Bosons with three-body repulsion on the triangular lattice at filling 1

Each site of the infinite triangular lattice holds any number of bosons, n = b†b. A site has 6 neighbours.
H = −Σ_⟨ij⟩ K_ij + Σ u_i, with K_ij = b_i†b_j + h.c. and u = (16/3)n(n − 1)(n − 2).
Bound e, the lowest energy per site at mean density ⟨n⟩ = 1.

Bounds and percentage ranges are rounded outwards (lower ends down, upper ends up), and the tail's coefficients down. Gaps and other percentages come from the printed numbers.

Anderson's bound writes H as a sum of overlapping cluster Hamiltonians h, each at least its lowest level. A chemical potential handles the density: replacing u by v = u + 2.4n shifts e by 2.4. Each h conserves N = Σ n, so small N can be diagonalized (levels at or near the minimum are rounded down, to certified floors). For the tail of large N, h is bounded by a sum of one-site floors, since ±K_ij ≤ n_i + n_j.
A bond has h = −K₁₂ + (1/6)(v₁ + v₂). On |1, 1⟩, |2, 0⟩ (symmetrized) it is [0.8, −2; −2, 0.8]. For N = 0…4 the lowest levels are 0, −0.6, −1.2001, −1.189, −0.139. For whole n the floor is (8/9)n³ − (8/3)n² + (53/45)n ≥ 5n − 172/15 on each end, so h ≥ 5N − 344/15, which is at least 2.0666 from N = 5 on. So e ≥ −2.4 + 3 × (−1.2001) ≥ −6.001.

For the star of bonds around a site, let h be 0.53u + 1.56n at the centre, plus the mean of 0.47u + 1.57n − 3K over its 6 neighbours. For N = 0…10 the lowest levels are 0, −0.475, −0.951, −1.336, −1.628, −1.836, −1.962, −2.0066, −1.965, −1.827, −1.574, and none is below −1.174 from there to N = 15. For whole n the floor is (212/75)n³ − 8.48n² + (316/75)n ≥ 2n − 6.88 on the centre and (94/225)n³ − (94/75)n² + (43/72)n ≥ 2n − 4.4767 on each of 6 tips, so h ≥ 2N − 33.7402, which is at least −1.7402 from N = 16 on. The stars add up to H with u replaced by u + 3.13n, so e ≥ −3.13 − 2.0066 ≥ −5.137.

Trial states bound e from above. The best Gutzwiller product of one-site states that was found has probabilities P(0), P(1), … ≈ 0.272, 0.467, 0.250, 0.011, <0.001, … with |⟨b⟩| = 0.93. From its unrounded amplitudes, on-site energy 0.3527 and hopping −5.2046 give e ≤ −4.851. Products of clusters of 2 sites, holding 1/6 of the bonds, give −4.863. Those of 3 sites, holding 1/3 of the bonds, give −4.877. Those of 4 sites, holding 5/12 of the bonds, give −4.884.

In the table, a cluster's bonds first have equal weights within a class, each with its share of its ends. Then each u, n and bond gets its own weight. The chemical potential is optimized for every entry. Sectors up to the listed N are certified one by one, on symmetric states, which hold the lowest level by Perron–Frobenius. A star's rim is the bonds among its tips. Gaps from the reweighted bounds to −4.884 are relative to T = 5.22, the size of the hopping energy in the cluster product.
clusters | sites | N ≤ | states in the largest sector | e ≥ (equal) | e ≥ (reweighted) | gap | seconds
bonds | 2 | 24 | 13 | −6.001 | −6.001 | 21% | 0.09
triangles | 3 | 8 | 10 | −5.538 | −5.538 | 13% | 0.05
two triangles on one bond | 4 | 10 | 91 | −5.362 | −5.357 | 9.1% | 0.3
stars | 7 | 17 | 797 | −5.138 | −5.137 | 4.8% | 1
stars with their rims | 7 | 17 | 8925 | −5.165 | −5.137 | 4.8% | 4

Once averaged over the lattice's symmetries, a state has the same ⟨n⟩, ⟨u⟩ and ⟨K⟩ throughout each class, and reweighting exploits that. The optimum of the equally weighted stars with their rims has these uncertified averages:
part | averages | its best share of the class's u or K
α: 1 site of degree 6 | ⟨n⟩ = 1.00, ⟨u⟩ = 0.300 | 0.51
β: 6 sites of degree 3 | ⟨n⟩ = 1.00, ⟨u⟩ = 0.263 | 0.49
6 bonds α–β | ⟨K⟩ = 1.80 | 0.95
6 bonds β–β | ⟨K⟩ = 1.83 | 0.05
After reweighting, ⟨u⟩ = 0.284 on sites and ⟨K⟩ = 1.81 on bonds. Leaving the weights of n, of u or of the bonds unoptimized gives −5.157, −5.159 or −5.165. With all weights free, also making equivalent sites agree on every P(n) up to n = 4 gives −5.135. At the reweighted optimum (−5.137) the 7-site cluster has N = 7, and P(n) ≈ 0.267, 0.475, 0.249, 0.009, <0.001, … on a site of degree 6, against 0.271, 0.469, 0.250, 0.010, <0.001, … in the cluster product. Thus −5.135 ≤ e ≤ −4.884, and the Gutzwiller bound is too high by 0.63% to 5.5% of T.

With the hopping scaled by s, using reweighted stars:
s | e ≥ | Gutzwiller e ≤ | its largest |⟨b⟩|
1/4 | −1.214 | −1.129 | 0.88
1/2 | −2.484 | −2.322 | 0.90
3/4 | −3.795 | −3.567 | 0.92
5/4 | −6.503 | −6.167 | 0.94
3/2 | −7.887 | −7.506 | 0.95
2 | −10.697 | −10.238 | 0.96
As e is concave in s, the true hopping energy at s = 1 is at least (−10.697 + 4.884)/1 = −5.813 and at most (−4.884 + 1.214)/0.75 < −4.893.